Certified correlations of the spin-(2, ½) Heisenberg dimerized J₁–J₂ chain

Each cell n ∈ ℤ has spins aₙ and bₙ of lengths 2 and ½ (ħ = 1), and

H = Σₙ [aₙ·bₙ + 0.75 bₙ·aₙ₊₁ + 1.5 (aₙ·aₙ₊₁ + bₙ·bₙ₊₁)].

Bound the mean of O = bₙ·aₙ₊₂, averaged over n, in every ground state, and then other correlations.

Bounds, including those on probabilities, are rounded outwards (lower ones down, upper ones up). Widths and probabilities come from the printed bounds.

The spectrum of O runs from −1.5 to 1. A matrix-product state of bond dimension χ = 48 has energy at most U = −8.0305 per cell. A ground state of H is a trial state for H + tΣₙO, so if that operator's energy is at least L(t), then t⟨O⟩ ≥ L(t) − U.

Averaged over translations, any state's density matrix on the consecutive sites b₁, a₂, b₂, a₃, b₃, a₄, b₄ (written b₁…b₄) has equal marginals on its first and last five spins. Minimizing the energy over all such matrices, at round values of t picked with hindsight from the optimization below, gives:

t | L(t) | ⟨O⟩
−1 | −8.777 | ≤ 0.747
−0.5 | −8.385 | ≤ 0.709
−0.2 | −8.2994 | ≤ 1.345
1 | −9.327 | ≥ −1.297
2 | −10.547 | ≥ −1.259
5 | −14.675 | ≥ −1.329

With t optimized for each side, and shown rounded, the interval closes as follows. Each row rests on separate certificates, which are not printed. Widths are fractions of the operator's spectral range.

best cluster tried of each length, by L(0) | L(0) | best t (lower, upper) | ⟨O⟩ | width | time
a₁…a₃ | −8.682 | 4.44, −2.27 | −1.400 to 0.925 | 93% | 0.2 s
a₁…b₃ | −8.396 | 3.9, −0.831 | −1.392 to 0.824 | 89% | 0.3 s
b₁…b₄ | −8.377 | 1.726, −0.605 | −1.256 to 0.696 | 78% | 0.9 s

Without any U, b₁…b₄ allows −1.5 to 1; with U = −6.62499 (χ = 1), −1.5 to 1; with U = −7.577 (χ = 2), −1.420 to 1; with U = −7.83 (χ = 4), −1.348 to 0.938; with U = −7.971 (χ = 8), −1.288 to 0.786.

The same method bounds other means. The last two columns, from the density matrix that gives L(0) and from the trial state, are uncertified.

operator | spectral range | proved on b₁…b₄ | width | at L(0) | trial state
aₙ·bₙ | 2.5 | −1.442 to 0.637 | 83% | −0.763 | −0.928
bₙ·aₙ₊₁ | 2.5 | −0.765 to 1 | 71% | 0.636 | 0.711
aₙ·aₙ₊₁ | 10 | −5.001 to −4.566 | 4.4% | −4.940 | −4.691
bₙ·bₙ₊₁ | 1 | −0.501 to −0.180 | 32% | −0.454 | −0.399
aₙ·bₙ₊₁ | 2.5 | −0.642 to 1 | 66% | 0.646 | 0.811
bₙ·aₙ₊₂ | 2.5 | −1.256 to 0.696 | 78% | −0.603 | −0.568
aₙ·aₙ₊₂ | 10 | 2.777 to 4 | 12% | 3.964 | 3.411
bₙ·bₙ₊₂ | 1 | −0.252 to 0.25 | 50% | 0.241 | 0.185
aₙ·bₙ₊₂ | 2.5 | −1.380 to 0.650 | 81% | −0.603 | −0.766

These averages over n have consequences. The spins aₙ and bₙ add up to 3/2 with mean probability 14.5 to 97.7%. The spins bₙ and aₙ₊₁ add up to 3/2 with mean probability 0.0 to 70.6%. The spins aₙ and aₙ₊₁ are entangled for at least some n, as −4.566 < −4, the limit for separable states. The signs of ⟨aₙ·bₙ⟩, ⟨bₙ·aₙ₊₁⟩, ⟨aₙ·bₙ₊₁⟩, ⟨bₙ·aₙ₊₂⟩, ⟨bₙ·bₙ₊₂⟩ and ⟨aₙ·bₙ₊₂⟩ stay open.